The best shape of cluster for the Hubbard model on a two-dimensional net with hexagons and four sites per cell at n = 1

Spin-½ electrons move on an infinite two-dimensional lattice with sites A, B, C and D in each cell. Each cell's bonds, with the far end's cell offset in brackets, are of three types:
  α: A–D, A–D(1,1)
  β: B–C, C–B(1,1)
  γ: B–D, A–B(1,0)
Coordination numbers are 3 for A and D, 4 for B, and 2 for C.

  H = −Σ_bonds t T_ij + Σ_sites (U/2) q_i²,

with T_ij = Σ_σ (c†_iσ c_jσ + h.c.) and q_i = n_i − 1. Here t = 1 and U = 1. There is n = 1 electron per site, and e is the ground-state energy per site.

Which of these clusters of five sites gives the highest lower bound on e? Sites are named by position, so B10 is site B of cell (1,0).
  (a) A00 B00 C00 D00 B10
  (b) A00 C00 A01 B11 D11
  (c) A00 C00 A11 B11 D11
  (d) A00 B00 C00 D00 B11
  (e) A00 C00 B11 C11 D11
  (f) A00 B00 C00 D00 D11

Bounds are rounded outwards (lower ones down, upper ones up), and a tiny safety margin can shift even round values. Gaps come from the printed numbers.

Averaging a ground state over the lattice's symmetries keeps its energy and gives equivalent terms equal means. The equivalent sites are A ~ D. So if a cluster operator h has the same total coefficient, for each type of term, as one cell of H, then 4e = ⟨h⟩, which is at least the lowest level λ of h over all sectors of particle number and Sᶻ. Particle–hole symmetry makes a chemical potential unnecessary. A cluster's means refer to the lowest state of h, or to a mixture if there are several. A cell has two α bonds, two β bonds and two γ bonds, so with the sites numbered as listed, equal weights are:
cluster | bonds | shape | weight of a bond (α, β, γ) | of a site (A, B, C)
(a) | α 14, β 23, γ 15 24 | path | 2, 2, 1 | 1, 1/2, 1
(b) | α 15, β 24, γ 34 45 | tree | 2, 2, 1 | 2/3, 1, 1
(c) | α 15 35, β 24, γ 45 | tree | 1, 2, 2 | 2/3, 1, 1
(d) | α 14, β 23 35, γ 24 | path | 2, 1, 2 | 1, 1/2, 1
(e) | α 15, β 23 34, γ 35 | tree | 2, 1, 2 | 1, 1, 1/2
(f) | α 14 15, β 23, γ 24 | path | 1, 2, 2 | 2/3, 1, 1

Upper bounds come from trial states. Uncorrelated sites, filled at random so as to minimize just the on-site terms, have energy 0. A Hartree–Fock state in a doubled cell (local spins up to 0.13, hardly any net spin) gives e ≤ −1.2627. Separate strips holding 11/12 of the bonds, in matrix-product states of bond dimension 50, give e ≤ −1.0692. A gap is the distance from a lower bound to −1.2627, relative to the energy 1.2627 gained over the uncorrelated sites.

N lists the particle numbers in one optimal mixture, with uncertified probabilities.
cluster | equal weights | optimized weights | gap | N | seconds
(a) | −1.9704 | −1.9331 | 53% | 4 (0.215), 5 (0.569), 6 (0.216) | <0.1
(b) | −1.9661 | −1.9229 | 52% | 4 (0.215), 5 (0.570), 6 (0.215) | <0.1
(c) | −1.7624 | −1.7422 | 38% | 4 (0.156), 5 (0.688), 6 (0.156) | <0.1
(d) | −1.8334 | −1.8056 | 43% | 4 (0.116), 5 (0.768), 6 (0.116) | <0.1
(e) | −1.7561 | −1.7554 | 39% | 5 | <0.1
(f) | −1.8352 | −1.8075 | 43% | 4 (0.11), 5 (0.78), 6 (0.11) | <0.1

Cluster (c) is best after optimization, while with equal weights (e) is best. Reweighting helps (b) most, by 0.0432.

The weights of (a) round to
  h = −2 T_14 − 2 T_23 − 0.63 T_15 − 1.37 T_24 + 0.45 q_1² + 0.55 q_4² + 0.51 q_2² − 0.01 q_5² + 0.5 q_3².
With 0, 1, 2, … electrons the lowest levels are about 2.00, −1.33, −4.41, −6.18, −7.734, −7.731, −7.734, −6.18, −4.41, −1.33, 2.00. The proved minimum gives e ≥ −7.7339/4 ≥ −1.9335. A separate certificate, not shown, has less rounded coefficients, and its own minimum over all particle numbers gives −1.9331.

The weights of (e) round to
  h = −2 T_15 − 2(T_23 + T_34)/2 − 2 T_35 + 0.2 q_1² + 0.8 q_5² + 0.5 q_3² + 0.5(q_2² + q_4²)/2.
The levels are about 2.00, −1.59, −4.77, −5.89, −6.90, −7.021, −6.90, −5.89, −4.77, −1.59, 2.00. The proved minimum gives e ≥ −7.0215/4 ≥ −1.7554.

For (c), h is the sum over rows of the coefficient times the average of the operators.
operators | equal share | mean at equal shares (uncertified) | optimized coefficient, rounded
q_i² on A and D, total 1:
  q_1², q_3² | 2/3 | 0.31 | 0
  q_5² | 1/3 | 0.47 | 1
The terms that leave no choice add −2(T_15 + T_35)/2 − 2 T_24 − 2 T_45 + 0.5 q_4² + 0.5 q_2².
The levels are about 2.00, −1.66, −4.92, −6.04, −6.968, −6.968, −6.968, −6.04, −4.92, −1.66, 2.00. The proved minimum gives e ≥ −6.9685/4 ≥ −1.7422. Equal weights let ⟨q_5²⟩ exceed ⟨q_1²⟩ by 0.16, and the optimum brings both to about 0.44.

The gap 0.4795 of (c) splits among the terms of H by the difference of their uncertified means:
term | coefficient per site | mean in the bound | in the best trial state | part of the gap
T_ij on α bonds | −0.5 | 1.2118 | 1.1240 | 0.044
T_ij on β bonds | −0.5 | 1.7182 | 1.0967 | 0.311
T_ij on γ bonds | −0.5 | 0.9997 | 0.7947 | 0.103
q_i² on A and D | 0.25 | 0.4394 | 0.4969 | 0.014
q_i² on B | 0.125 | 0.4588 | 0.4991 | 0.005
q_i² on C | 0.125 | 0.4440 | 0.4661 | 0.003

Two shapes can share H, each adding its own λ. Pairing (c) with (e) gives −1.5193, with (b) −1.6515 and with (d) −1.6531, and pairing it with (a) or (f) gains nothing at this precision.

Result: −1.5193 ≤ e ≤ −1.2627, a gap of 20%. The lower bound comes from pairing (c) with (e), by a separate certificate that is not shown.

With U tripled, the optimized bounds become (a) −1.5357, (b) −1.5269, (c) −1.3501, (d) −1.4082, (e) −1.3776 and (f) −1.4178, so the lead is unchanged.